3-state Potts model on the lattice of A15 chains, with J₁, J₂, J₃ and J₄′

The infinite lattice of A15 chains has sites (0,2,−1), (2,−1,0), (2,1,0), (0,2,1), (−1,0,2), (1,0,2), repeated with periods (4,0,0), (0,4,0) and (0,0,4), with metric R² = x² + y² + z². Each site has one of 3 colours s, and H = Σ J δ(sᵢ, sⱼ), counting each pair once, with couplings labelled by symmetry class.

class | R² | example | pairs per site
1 | 4 | (2,−1,0) to (2,1,0) | 1
2 | 6 | (2,1,0) to (0,2,1) | 4
3 | 14 | (−2,1,0) to (1,0,2) | 8
4′ | 16 | (2,−3,0) to (2,1,0), a site at its midpoint | 1

Bound the ground-state energy per site, E₀, for (J₁, J₂, J₃, J₄′) = (10, −3, 1, −2), (3, 2, −1, −1) and (20, 3, −2, 1).

With spatial averages P = ⟨δ(sᵢ, sⱼ)⟩, the energy per site is E = J₁P₁ + 4J₂P₂ + 8J₃P₃ + J₄′P₄′. An inequality that holds in every state of a small cluster can be averaged over all the cluster's symmetry images. That makes it a linear constraint on these moments in any configuration, periodic or not. Below, a, b, c, … are the values on a cluster's sites, in order, and brackets give the classes of their pairs. Each step adds a constraint that the last optimum violates, and minimizes E again. The steps were picked from a wider search, with the final certificate known.

For (10, −3, 1, −2), E = 10P₁ − 12P₂ + 8P₃ − 2P₄′. Term by term, E ≥ −14 at the moments (P₁, P₂, P₃, P₄′) = (0, 1, 0, 1).
On the triangle a (2,−1,0), b (2,1,0), c (1,0,2) [ab in class 1; ac, bc in 2], weights 1, 1, −1 give ⟨Σ N²⟩ = 3 + 2P₁ − 4P₂ ≥ 1, or L₁ = 1 + P₁ − 2P₂ ≥ 0. Here N is the total weight of the sites of one colour, and 3 integers with a given sum have the least Σ N² when as equal as possible. It was −1 at the last optimum; now linear programming gives E ≥ −8 at (0, 1/2, 0, 1).
On the triangle a (2,−1,0), b (2,3,0), c (0,2,1) [bc in 2; ac in 3; ab in 4′], weights 1, −1, 1 give ⟨Σ N²⟩ = 3 − 2P₂ + 2P₃ − 2P₄′ ≥ 1, or L₂ = 1 − P₂ + P₃ − P₄′ ≥ 0. It was −1/2; now E ≥ −7 at (0, 1/2, 0, 1/2).
On the tetrahedron a (2,−1,0), b (2,1,0), c (−1,0,2), d (3,0,2) [ab in 1; ad, bd in 2; ac, bc in 3; cd in 4′], weights 1, 1, 1, −1 give ⟨Σ N²⟩ = 4 + 2P₁ − 4P₂ + 4P₃ − 2P₄′ ≥ 1+1, or L₃ = 1 + P₁ − 2P₂ + 2P₃ − P₄′ ≥ 0. It was −1/2; now E ≥ −6 at (0, 1/2, 0, 0).
On the tetrahedron a (−1,0,−2), b (2,−1,0), c (2,1,0), d (0,2,1) [bc in 1; cd in 2; ab, ac, ad, bd in 3], unit weights give ⟨Σ N²⟩ = 4 + 2P₁ + 2P₂ + 8P₃ ≥ 4+1+1, or L₄ = −1 + P₁ + P₂ + 4P₃ ≥ 0. It was −1/2; now E ≥ −11/2 at (0, 1/2, 1/8, 1/4).
The certificate is E + 11/2 = (9/2)L₁ + 2L₃ + L₄ + (5/2)P₁, in which no term is negative. From above, a search of periodic cells suggests colour 1 at (3,0,−2), (4,2,−1), (2,−1,0), (−2,1,0), (2,3,0), (6,3,0), (0,−2,1), (0,2,1), (−3,0,2), (1,0,2), (1,4,2), (−4,2,3), (0,6,3), (−2,1,4), (2,1,4), (0,2,5), (−1,0,6), (3,0,6); colour 2 at (2,1,−4), (1,0,−2), (5,0,−2), (0,2,−1), (0,6,−1), (2,1,0), (6,1,0), (−2,3,0), (2,7,0), (−4,2,1), (4,2,1), (3,−4,2), (3,0,2), (7,0,2), (2,−1,4), (0,−2,5), (1,0,6), (0,2,7); otherwise colour 3, with periods (4,4,4), (4,4,−8), (4,−8,4) (54-site cell). Per cell 0 of 54, 108 of 216, 72 of 432 and 18 of 54 pairs are alike, and the moments are (0, 1/2, 1/6, 1/3), so −11/2 ≤ E₀ ≤ −16/3. The gap, 1/6, comes from L₄ = 1/6. The search did not close it.
Relative to the ordering energy (a uniformly random configuration’s energy minus this one’s), 4/3 + 16/3 = 20/3, the gap went 130%, 40%, 25%, 10%, 2.5%, and dropping one constraint widens it to 40% (L₁), 14% (L₃) or 10% (L₄). The simpler choice of colour 1 at (−2,1,0), (2,3,0), (0,2,1), (−1,0,2), (1,4,2), (0,−2,3); colour 2 at (1,0,−2), (0,−2,−1), (2,−1,0), (3,0,2), (2,1,4), (0,2,5); otherwise colour 3, with periods (4,4,4), (4,−4,4), (−4,4,4) (24-site cell) has moments (0, 1/2, 1/4, 1/2), so the certificate's nonzero term is L₄ = 1/2, and it lies 1/2 above the lower bound.

For (3, 2, −1, −1), E = 3P₁ + 8P₂ − 8P₃ − P₄′. With L₁ to L₄, E ≥ −9 at (0, 0, 1, 1).
On (−2,−1,0), (0,2,1), (1,0,2) [bc in 2; ab, ac in 3], weights −1, 1, 1 give ⟨Σ N²⟩ = 3 + 2P₂ − 4P₃ ≥ 1, or L₅ = 1 + P₂ − 2P₃ ≥ 0. It was −1; now E ≥ −5 at (0, 0, 1/2, 1).
On the sites of L₂, weights −1, 1, 1 give ⟨Σ N²⟩ = 3 + 2P₂ − 2P₃ − 2P₄′ ≥ 1, or L₆ = 1 + P₂ − P₃ − P₄′ ≥ 0. It was −1/2; now E ≥ −9/2 at (0, 0, 1/2, 1/2).
On the tetrahedron a (2,−1,0), b (2,1,0), c (1,0,2), d (3,0,2) [ab, cd in 1; ac, ad, bc, bd in 2], unit weights give ⟨Σ N²⟩ = 4 + 4P₁ + 8P₂ ≥ 4+1+1, or L₇ = −1 + 2P₁ + 4P₂ ≥ 0. It was −1; now E ≥ −29/8 at (0, 1/4, 5/8, 5/8).
On (2,−1,0), (2,1,0), (−1,0,2) [ab in 1; ac, bc in 3], weights 1, 1, −1 give ⟨Σ N²⟩ = 3 + 2P₁ − 4P₃ ≥ 1, or L₈ = 1 + P₁ − 2P₃ ≥ 0. It was −1/4; now E ≥ −41/12 at (1/6, 1/6, 7/12, 7/12).
On the sites of L₃, weights 1, 1, −1, 1 give ⟨Σ N²⟩ = 4 + 2P₁ + 4P₂ − 4P₃ − 2P₄′ ≥ 1+1, or L₉ = 1 + P₁ + 2P₂ − 2P₃ − P₄′ ≥ 0. It was −1/4; now E ≥ −19/6 at (1/6, 1/6, 7/12, 1/3).
On a (2,−1,0), b (2,1,0), c (0,2,1), d (−1,0,2), e (3,0,2) [ab in 1; ae, bc, be, cd in 2; ac, ad, bd, ce in 3; de in 4′], weights 1, 1, −1, −1, 1 give ⟨Σ N²⟩ = 5 + 2P₁ + 4P₂ − 8P₃ − 2P₄′ ≥ 1, or L₁₀ = 2 + P₁ + 2P₂ − 4P₃ − P₄′ ≥ 0. It was −1/6; now E ≥ −3 at (1/6, 1/6, 7/12, 1/6).
The certificate is E + 3 = 2L₅ + L₇ + L₁₀. Take colour 1 at (−1,0,−2), (2,−1,0), (0,2,1), (5,0,2), (0,−2,3), (2,1,4); colour 2 at (0,−2,−1), (2,1,0), (−2,3,0), (−1,0,2), (1,4,2), (0,2,5); otherwise colour 3, with periods (4,4,4), (4,−4,4), (−4,4,4) (24-site cell). Per cell 4 of 24, 16 of 96, 112 of 192 and 4 of 24 pairs are alike, which matches the optimum, so E₀ = −3.
Relative to the ordering energy, 2/3 + 3 = 11/3, the gap went 164%, 55%, 41%, 17%, 11%, 4.5%, 0, and dropping one constraint reopens it to 14% (L₅), 27% (L₇) or 4.5% (L₁₀). For general couplings the multipliers are (4J₂ + 4J₄′ − 2J₁ − 8J₃)/3 on L₅, (J₁ + 4J₂ + 4J₃ + J₄′)/6 on L₇, (2J₁ − 4J₂ − 4J₃ + 2J₄′)/3 on L₈ and −J₄′ on L₁₀. Varying J₃ alone, the proof holds for −5/2 ≤ J₃ ≤ −1. Below −5/2 the structure is beaten by colour 1 everywhere, with moments (1, 1, 1, 1).

For (20, 3, −2, 1), E = 20P₁ + 12P₂ − 16P₃ + P₄′. With L₁ to L₁₀, E ≥ −5 at (0, 1/4, 1/2, 0).
The certificate is E + 5 = 3L₇ + 8L₈ + 6P₁ + P₄′. Take colour 1 where x + y − z ≡ 0 mod 3; colour 2 for 2; otherwise colour 3 (18-site cell). Per cell 0 of 18, 18 of 72, 72 of 144 and 0 of 18 pairs are alike, which matches the optimum, so E₀ = −5.
Relative to the ordering energy, 17/3 + 5 = 32/3, dropping one constraint reopens the gap to 28% (L₇) or 19% (L₈). As P₂ = 1/4 + (1/4)L₇ − (1/2)P₁, any configuration within ε of E₀ has 1/4 − (1/12)ε ≤ P₂ ≤ 1/4 + (1/12)ε.

The searches whose results were kept took 2 s.